Proving the ground-state spin of a seven-site cluster with 12 bonds as a site energy varies

The seven sites have one orbital each, and the 12 bonds are 1–2–…–7, 1–5, 2–7, 3–6, 3–7, 4–6 and 4–7. The Hamiltonian is H = −t Σ hᵢⱼ + U Σ nᵢ↑nᵢ↓, where hᵢⱼ = Σσ (c†ᵢσ cⱼσ + h.c.) hops along a bond. Here t = 1 and U = 8, so energies are in units of t.

Let H(λ) be this Hamiltonian with the energy of sites 2 and 5 raised by λ. E(S) is the finite model's lowest energy with nine electrons and total spin S. Which spin is lowest at each point of 1.5 ≤ λ ≤ 5?

Lower bounds are rounded down, intervals where the spin is proved are rounded inwards, and those that contain a crossing outwards. Percentages come from the printed intervals.

Values on a grid prove nothing in between, but each E is a minimum of functions linear in λ, and so is concave. It therefore lies above the chord through any two lower bounds, between their points, and below the straight line ⟨H(λ)⟩ of any one trial state, whose slope is that state's occupation of the shifted sites. The lower bounds below come from verified Cholesky factorizations (the numbers of multiplets are 490 for S = 1/2 and 224 for S = 3/2; 0.5 s in all), and the lines from the lowest state at each point, rounded upwards.

λ | E(1/2) ≥ | line above E(1/2) | E(3/2) ≥ | line above E(3/2) | other spins ≥
1.5 | 13.9926 | 10.4539 + 2.3593λ | 13.9406 | 10.3633 + 2.385λ | 14.8805
2.5 | 16.2735 | 10.745 + 2.2115λ | 16.2524 | 10.6419 + 2.2443λ | 17.0993
3 | 17.3648 | 10.8989 + 2.1554λ | 17.3595 | 10.803 + 2.1856λ | 18.1826
3.2 | 17.7938 | 10.9607 + 2.1354λ | 17.7945 | 10.8702 + 2.1639λ | 18.6122
3.5 | 18.4302 | 11.0538 + 2.1076λ | 18.4389 | 10.9739 + 2.1329λ | 19.2530
4 | 19.4733 | 11.2114 + 2.0656λ | 19.4931 | 11.1556 + 2.0845λ | 20.3130
5 | 21.3769 | 12.4654 + 1.7824λ | 21.5311 | 11.5729 + 1.9917λ | 22.4094

The lines above E(1/2) from λ = 4 and 5 meet at λ ≈ 4.42797, at a height of 20.3578. The nearest rival chord, under E(3/2), is at 20.3653 there and clears both ends too, so S = 1/2 on that whole interval. Between λ = 3 and 3.2, the chord under E(1/2) minus the line 10.803 + 2.1856λ above E(3/2) goes from 0.0050 to −0.00312, which gives S = 3/2 from 3 up to 3.123. Between λ = 3.5 and 3.2, the chord under E(3/2) minus the line 11.0538 + 2.1076λ above E(1/2) goes from 0.0085 to −0.00362, which gives S = 1/2 from 3.5 down to 3.290. The points were chosen one at a time, each near the middle of a long stretch that was still open. Using every interval's chords and the lines from its two ends, they decide this much:

point added | proved | share of the range left open
1.5 and 5 | S = 3/2 on (1.5, 1.68); S = 1/2 on (4.61, 5) | 84%
3 | S = 3/2 on (1.5, 1.87) and (2.93, 3.02); S = 1/2 on (4.5, 5) | 73%
4 | S = 3/2 on (1.5, 1.87) and (2.93, 3.06); S = 1/2 on (3.72, 5) | 49%
2.5 | S = 3/2 on (1.5, 3.06); S = 1/2 on (3.72, 5) | 19%
3.5 | S = 3/2 on (1.5, 3.09); S = 1/2 on (3.34, 5) | 7.1%
3.2 | S = 3/2 on (1.5, 3.15); S = 1/2 on (3.19, 5) | 1.1%

The quartet and the doublet cross somewhere in 3.15 ≤ λ ≤ 3.19. At λ = 3.2 their lines' slopes are 2.1639 and 2.1354, so raising λ favours the doublet.